Free energy of the spin-½ XY antiferromagnet on the bilayer kagome lattice at T = 4

The infinite bilayer kagome lattice has sites A to F in each cell (x,y). The bonds are A–B, A–C, A–C(−1,0), A–E, A–E(0,−1), B–D, B–D(−1,0), B–F, B–F(0,−1), C–D, C–E, C–E(1,−1), D–F, D–F(1,−1), E–F and their translates, where a bare letter means cell 0. Each site has Pauli matrices X, Y, Z, and H is the sum of XᵢXⱼ + YᵢYⱼ over bonds. Bound f = −T ln tr e^(−H/T) per site.

Bounds are rounded outwards (lower ones down, upper ones up). Gaps and their scale Δ come from the printed numbers, and Δ is rounded up.

Cover the lattice with copies of a tile of N sites. The product of their Gibbs states gives Nf ≤ −T ln tr e^(−H_tile/T) + ⟨cut bonds⟩ (Gibbs–Bogoliubov). For a lower bound, put bonds related by H's symmetries in one class, and divide each coupling in the tile by the share of its class that the tiles keep. H is then the mean of that tiling's symmetric images, and as f is concave in H, Nf is at least the scaled tile's free energy.

The tile 1 = A, 2 = B, 3 = C, 4 = D, 5 = E, 6 = F has these levels, with Sᶻ = ΣZᵢ/2.
Sᶻ = 0: −4 − 2√5, −6, −1 − √17 (×2), −4 (×2), 4 − 2√13, −2, 0 (×2), −4 + 2√5, 2 (×3), −1 + √17 (×2), 4 (×2), 6, 4 + 2√13
Sᶻ = ±1: −6.647 (×2), −4.680, −4, −2 (×2), −0.716 (×2), 2 (×2), 2.756, 3.363 (×2), 4, 9.925
Sᶻ = ±2: on ↑↑↑↑↑↓, ↑↑↑↑↓↑, ↑↑↑↓↑↑, ↑↑↓↑↑↑, ↑↓↑↑↑↑, ↓↑↑↑↑↑, [0, 2, 2, 0, 2, 0; 2, 0, 0, 2, 0, 2; 2, 0, 0, 2, 2, 0; 0, 2, 2, 0, 0, 2; 2, 0, 2, 0, 0, 2; 0, 2, 0, 2, 2, 0] gives −4 (×2), 0 (×2), 2, 6
Sᶻ = ±3: 0
With them unrounded, the trace is e^(2.12) + 4e^(1.66) + e^(3/2) + 2e^(1.28) + 2e^(1.17) + … ≈ 104.88, and the cut bonds average zero, so f ≤ −3.1018. Scaling 1–3, 2–4, 1–5, 3–5, 2–6, 4–6 by 2 makes the trace e^(3.02) + e^(5/2) + 4e^(2.48) + 2e^(2.23) + 2e^(2.08) + … ≈ 206.553, so f ≥ −3.5538.

These are the bounds from the most compact tiles found, with times that leave out that search.
N | bonds kept | f ≥ | f ≤ | time
6 | 9 of 15 | −3.5538 | −3.1018 | 0.02 s
12 | 20 of 30 | −3.5168 | −3.1415 | 2 s

Now order the sites by y, then x, then letter. Give each a shield, a few earlier sites, and let h be its bonds to earlier sites. By strong subadditivity, f is at least the mean over sites of ⟨h⟩ − T[S(site and shield) − S(shield)]. Each term alone is at least −T ln λmax(R), where R is e^(−h/T) traced over the site.
A has the earlier neighbours C(−1,0), E(0,−1), and R has eigenvalues 2.000, 2.261 (×2), 2.521. Its shield then grows by E(1,−1), D(−1,0), F(0,−1).
B has the earlier neighbours A, D(−1,0), F(0,−1), and R has eigenvalues 2.128 (×4), 2.399 (×2), 2.942 (×2). Its shield then grows by F(1,−1), E(1,−1).
C has the earlier neighbours A, E(1,−1), and R has eigenvalues 2.000, 2.261 (×2), 2.521. Its shield then grows by B, F(1,−1), E(2,−1).
D has the earlier neighbours C, B, F(1,−1), and R has eigenvalues 2.128 (×4), 2.399 (×2), 2.942 (×2). Its shield then grows by F(2,−1), A.
E has the earlier neighbours C, A, and R has eigenvalues 2.000, 2.261 (×2), 2.521. Its shield then grows by D, B, E(−1,0).
F has the earlier neighbours E, D, B, and R has eigenvalues 2.128 (×4), 2.399 (×2), 2.942 (×2). Its shield then grows by F(−1,0), E(−1,0).
So −(2/3) ln(2.521 × 2.942 × 2.521 × 2.942 × 2.521 × 2.942) gives f ≥ −4.01. The Markov entropy decomposition instead minimizes that mean over density matrices that agree wherever their images under H's symmetries overlap, with shields grown to k sites. Its gap to the best tiling's f ≤ −3.1415 is given relative to Δ = 0.541, the most that the best lower bound lets f lie below −T ln 2.
k | unknown averages | f ≥ | gap/Δ | time
2 | 24 | −3.4107 | 50% | 0.3 s
3 | 52 | −3.3404 | 37% | 0.4 s
4 | 226 | −3.3200 | 33% | 1 s
5 | 1083 | −3.3135 | 32% | 9 s

These are some uncertified averages in the density matrices that attain those bounds, with a dash where none of them holds the sites.
average | k = 2 | k = 3 | k = 5
⟨XX⟩ on A, B | −0.308 | −0.286 | −0.256
⟨XX⟩ on A, C | −0.200 | −0.193 | −0.184
⟨XX⟩ on A, E(1,−1) | 0.551 | 0.145 | 0.047
⟨XX⟩ on C(−1,0), E(1,−1) | – | −0.214 | −0.046
⟨XX⟩ on E(0,−1), E(1,−1) | – | −0.214 | −0.004
⟨XX⟩ on A, D(−1,0) | 0.278 | 0.155 | 0.077
⟨XX⟩ on E(1,−1), B | – | −0.451 | −0.046

With translations as the only lattice symmetry, k = 4 gives −3.3480. For comparison, the high-temperature series −T ln 2 − (5/2)T⁻¹ + (4/3)T⁻² + (7/4)T⁻³ is no bound. It is set beside the bounds on f here.
T | k = 4 ≥ | tiles ≤ | series
16 | −11.242 | −11.191 | −11.241
8 | −5.839 | −5.742 | −5.833
4 | −3.320 | −3.141 | −3.287
2 | −2.308 | −2.019 | −2.084
1 | −2.002 | −1.630 | −0.110